Delsarte–Yudin and Cohn–Woo three-point bounds for 10 particles on the sphere S⁵ with the Gaussian core exp(−r²)

N = 10 classical particles lie on the unit sphere in ℝ⁶, and r is the chord between two. The energy E sums exp(−r²) over all 45 pairs, and E₀ is its minimum.

Bounds are rounded outwards (lower ones down, upper ones up). The percentages that pairs and triples leave or close come from the printed bounds.

With t = x·y = 1 − r²/2, a pair has f(t) = exp(2t − 2). The zonal polynomials of S⁵ are P₁ = t, P₂ = (6t² − 1)/5, P₃ = (8t³ − 3t)/5, P₄ = (80t⁴ − 48t² + 3)/35, … By the addition theorem, each structure factor S_k = 1 + (1/5) Σ_pairs P_k(t) is a sum of squares. For h = Σ c_k P_k,
E = 50 c₀ − 5 h(1) + Σ_pairs (f − h) + 5 Σ_(k≥1) c_k S_k,
so E₀ ≥ 50 c₀ − 5 h(1) if h ≤ f and c₁, c₂, … ≥ 0.

Where should h touch f? The uniform moments are ⟨t^j⟩ = 0, 1/6, 0, … If S₁ to S_m vanished, a particle's 9 partners would have Σ t^j = 10⟨t^j⟩ − 1 = −1, 2/3, −1, … up to j = m. Rule m, the Gauss or Radau quadrature for these sums, puts w partners at each root t of a polynomial. As f's derivatives are nonnegative, its Hermite interpolant there is an h ≤ f. Each has c_k ≥ 0, and proves E₀ ≥ 5 Σ w f. The last column is the rule's own 1 + Σ w P_(m+1)(t), which no real configuration can make negative. All entries are calculated from the unrounded t and w.
m | polynomial | t (w) | f(t) | lower bound | S_(m+1)
1 | 9t + 1 | −1/9 (9) | 0.1084 | 4.876 | −0.67
2 | (t + 1)(24t + 1) | −1 (0.65), −1/24 (8.35) | 0.01832, 0.1245 | 5.2568 | 0.56
At m = 3, 9t² + 15t + 1 has a root outside (−1, 1). Rule 2 has S₄ = 2.3, S₅ = 0.20, S₆ = 1.3, S₇ = 0.46, S₈ = 1.9, and nothing negative up to k = 14, so by duality those degrees add nothing.

For an explicit h of degree 2, round the nodes to −1, 0, 0 (doubled where h is tangent). Calculated unrounded and shown to 5 decimals, f's divided differences are
order 0: 0.01832, 0.13534, 0.13534
order 1: 0.11702, 0.27067
order 2: 0.15365
h = 0.01832 + 0.11702(t + 1) + 0.15365(t + 1)t
= 0.13534 + 0.27067t + 0.15365t²
= 0.16094 + 0.27067 P₁ + 0.12804 P₂.
Here f − h = (t + 1)t² f⁽³⁾(ξ)/6 ≥ 0, h(1) = 0.5597 and E₀ ≥ 5.248.

Could real particles follow rule 2? Call its shells A, B. The polynomials ℓ_a = Σ ℓ_ak P_k that are 1 on shell a and 0 on the others are −0.0435 − 1.0435 P₁, 1.0435 + 1.0435 P₁. Sums of their products would be uniform averages, so a pair in shell c, at t, would carry 10 Σ ℓ_ak ℓ_bk P_k(t)/n_k − ℓ_a(1)δ_bc − ℓ_b(1)δ_ac triangles with the other sides a and b, where n_k = 1, 6 counts harmonics. The table uses the unrounded t and ℓ.
ab on c | Gram determinant | count
AA on A | −4 | 0.378
AB on A | −1.085 | −0.726
BB on A | −0.007 | 9.074
AA on B | −1.085 | −0.057
AB on B | −0.007 | 0.709
BB on B | 0.995 | 6.639
The count is negative for AB on A and AA on B. The count is positive, although a negative determinant forbids the triangle, for AA on A, BB on A and AB on B.

For three distinct particles x, y, z let u = x·y, v = x·z, p = y·z − uv and q = (1 − u²)(1 − v²). The zonal polynomials of the azimuths about x become Q₀ = 1, Q₁ = p, Q₂ = (5p² − q)/4, Q₃ = (7p³ − 3pq)/4, Q₄ = (21p⁴ − 14p²q + q²)/8, Q₅ = (33p⁵ − 30p³q + 5pq²)/8, … Averaged over triples, M_k[i, j] = 8⟨u^i v^j Q_k⟩ + ⟨u^(i+j) (1 − u²)^k⟩ is positive semidefinite, by the same addition theorem, and the Gram determinant requires q ≥ p². A semidefinite program adds this up to total degree D, and interval arithmetic verifies its bound.
D | moments | nearest shells t (w) with w > 0.06, uncertified | lower bound | seconds
4 | 10 | −1 (0.7), −0.05 (8), 0.16 (0.4) | 5.2844 | 0.09
6 | 22 | −0.91 (0.8), −0.11 (2.5), −2×10⁻⁵ (5.7) | 5.3061 | 0.3
8 | 40 | −1 (0.5), −0.37 (1.3), 0 (7.2) | 5.3250 | 0.7
10 | 66 | −1 (0.5), −0.37 (1.3), 0 (7.2) | no gain | 0.5
12 | 101 | −1 (0.5), −0.37 (1.3), 0 (7.2) | no gain | 1.2

The best of 1000 numerical descents has, numerically, 2 kinds of site (6 + 4). Its pairs lie at t = −1 (×2), −1/2 (×6), 0 (×37), where f = 0.01832, 0.04979, 0.1353. Its verified energy gives 5.3250 ≤ E₀ ≤ 5.3428. Random positions average 8.392, so the correlation energy (the amount that the upper bound saves) is 3.049. Pairs alone leave 2.8% of the correlation energy. Triples close 32.1% of that at D = 4, 57.3% at D = 6, 79.3% at D = 8, 79.3% at D = 10 and 79.3% at D = 12, leaving 0.58%.

At D = 6 the gain over pairs (uncertified) falls to 16% without M₁ and 25% without M₂. It stays above 95% without any one of q ≥ p², M₀ and M₃. At D = 8, S₁ to S₄ are 0, 0.033, 0.67, 2.0 in the relaxed optimum (where 0 means under 10⁻⁴) and 0, 0.040, 0.72, 1.9 in the trial. On the trial, the certificate's slack comes from M₂ (94%) and smaller terms (6%). No pair's slack can exceed the gap, so interval bounds on it show that a ground state has every r ≥ 0.44.